TM gap above band 4 of a rectangular photonic crystal of square rods, with plane group p2mm

Light in the plane of an infinite crystal obeys −∇²E = (2πν)² εE, for the field perpendicular to the plane, where ν is 1 over the vacuum wavelength. The cell is spanned by perpendicular vectors of lengths 1 and 1.25. With centres in fractional coordinates, ε = 12 in a square of side 0.1 (parallel to the axes) centred at (0, 0); ε = 12 in squares of side 0.2 (parallel to the axes) centred at (0.3, 0.3), (0.3, 0.7), (0.7, 0.3) and (0.7, 0.7); and ε = 1 elsewhere. Bound max ν₄(k) and min ν₅(k) over the Brillouin zone.

Bounds, including that on |k|, are rounded outwards (lower ones down, upper ones up). So are the percentages that bound gap/midgap, which come from the printed bounds on ν.

Wave vectors are listed in the reciprocal basis, so exp(2πi G·r) is periodic for integers G = (h, j), and |G|² = h² + 0.64j². The squares fill f = 0.1²/1.25 ≈ 0.008000 and 4×0.2²/1.25 ≈ 0.1280 of the cell. So ε has mean 2.496 and Fourier coefficients 11 × Σ f F S, where F is the product of sin x/x at x = π × side × each Cartesian component of G, and S is the mean of exp(−2πi G·r) over the centres. These are the first few, with each entry calculated from unrounded values:

G | G² | F | S | coefficient
(0, 1) | 0.64 | 0.990, 0.958 | 1, −0.309 | −0.330
(1, 0) | 1 | 0.984, 0.935 | 1, −0.309 | −0.320
(1, 1) | 1.64 | 0.973, 0.897 | 1, 0.095 | 0.206
(0, 2) | 2.56 | 0.958, 0.840 | 1, −0.809 | −0.872
(1, 2) | 3.56 | 0.943, 0.786 | 1, 0.25 | 0.360
(2, 0) | 4 | 0.935, 0.757 | 1, −0.809 | −0.780
(2, 1) | 4.64 | 0.926, 0.725 | 1, 0.25 | 0.337

Write [g] for a function's matrix in the kept plane waves. Ritz's method, with [ε], gives upper bounds. By Cauchy–Schwarz, multiplication by a positive g is at least the operator that is [1/g]⁻¹ on those waves and 0 on the rest. Apply that to g = c − ε, with a constant c > 12. The omitted waves then decouple and see ε = c. So replacing [ε] by c − [1/g]⁻¹ gives lower bounds, so long as each omitted wave has |k + G|² ≥ cν².

Symmetry and time reversal leave 1/4 of the zone, a quadrilateral with corners Γ = (0, 0), Y = (0, 1/2), X = (1/2, 0) and S = (1/2, 1/2). There |k| ≤ 0.6404, so c = (least omitted |G| − 0.6404)²/0.7², rounded down, serves up to ν = 0.7. Where a coarse search puts the edges:

waves | next G² | c | ν₄ at Γ | ν₅ at Γ | time
15 | 4 | 3.77 | ≤ 0.560, no lower bound | ≤ 0.614, no lower bound | 3 ms
47 | 11.56 | 15.5 | [0.478, 0.527] | [0.488, 0.591] | 10 ms
133 | 35.24 | 57.2 | [0.5158, 0.5213] | [0.5726, 0.5821] | 43 ms
353 | 89.96 | 159 | [0.51964, 0.52063] | [0.5787, 0.5805] | 0.4 s

With 353 waves, the symmetry points and corners have:

k | vacuum ν² | ν₄ | ν₅
Γ | 0, 16/25 (×2), 1 (×2) | [0.519, 0.521] | [0.578, 0.581]
Y | 4/25 (×2), 29/25 (×4) | [0.509, 0.511] | [0.620, 0.623]
X | 1/4 (×2), 0.89 (×4) | [0.479, 0.481] | [0.632, 0.634]
S | 0.41 (×4), 1.69 (×4) | [0.406, 0.408] | [0.648, 0.651]

The quadratic form is convex in k. So on a triangle, the top Ritz value in the centre's four lowest states is greatest at a corner, and bounds ν₄ from above. Five triangles give ν₄ ≤ 0.5469:

corners | its ν there
Γ, Y, (1/4, 1/4) | 0.5365, 0.5227, 0.5051
Γ, X, (1/4, 1/4) | 0.5469, 0.4955, 0.4993
(1/4, 1/4), Y, (1/4, 1/2) | 0.4960, 0.5302, 0.4796
(1/4, 1/4), (1/4, 1/2), S | 0.5034, 0.4784, 0.4181
(1/4, 1/4), X, S | 0.4997, 0.5101, 0.4231

For ν₅, take the lower-bound form, replace it by its tangent in k at the centre, and add a large penalty, of rank four, on its own four lowest states there. The least eigenvalue is then at most ν₅², and concave in k, so it's least at a corner. Five triangles give ν₅ ≥ 0.5430:

corners | its ν there
Γ, (0, 1/4), (1/4, 1/4) | 0.5569, 0.5948, 0.6063
Γ, X, (1/4, 1/4) | 0.5430, 0.6071, 0.6076
(0, 1/4), Y, (1/4, 1/4) | 0.5960, 0.6104, 0.6062
(1/4, 1/4), Y, S | 0.6135, 0.5918, 0.6259
(1/4, 1/4), X, S | 0.6109, 0.6053, 0.6315

Now bisect the worst cell repeatedly, each half keeping its parent's bound if that is better.

triangles | max ν₄ ≤ | min ν₅ ≥ | gap/midgap ≥ | time
2 + 2 | 0.5731 | 0.5096 | not proved | 0.2 s
5 + 5 | 0.5469 | 0.5430 | not proved | 0.5 s
20 + 20 | 0.5215 | 0.5785 | 10.3% | 2.5 s
80 + 80 | 0.5207 | 0.5787 | 10.5% | 10 s

So 0.5207 < ν < 0.5787 has no TM mode. Conversely ν₄ ≥ 0.51964 at Γ and ν₅ ≤ 0.5805 there too, which encloses both edges and limits the ratio to 11.1%. Before rounding, the cutoff's uncertainty in those two levels makes up nearly all of the enclosures' combined width. Those two Ritz states hold 94% and 59% of their electric energy where ε = 12.

TE modes fill this gap: band 2 runs from below 0.362 at Y to above 0.62 at Γ.

With 147 waves and other sizes:

side | max ν₄ | min ν₅
0.07, 0.17 | [0.559, 0.569] | [0.638, 0.654]
0.09, 0.19 | [0.527, 0.536] | [0.591, 0.606]
0.11, 0.21 | [0.501, 0.509] | [0.546, 0.559]
0.13, 0.23 | [0.479, 0.486] | [0.505, 0.516]

Raising ε anywhere lowers every frequency, so 0.536 < ν < 0.546 stays free of TM modes even if each side errs independently by up to 0.01.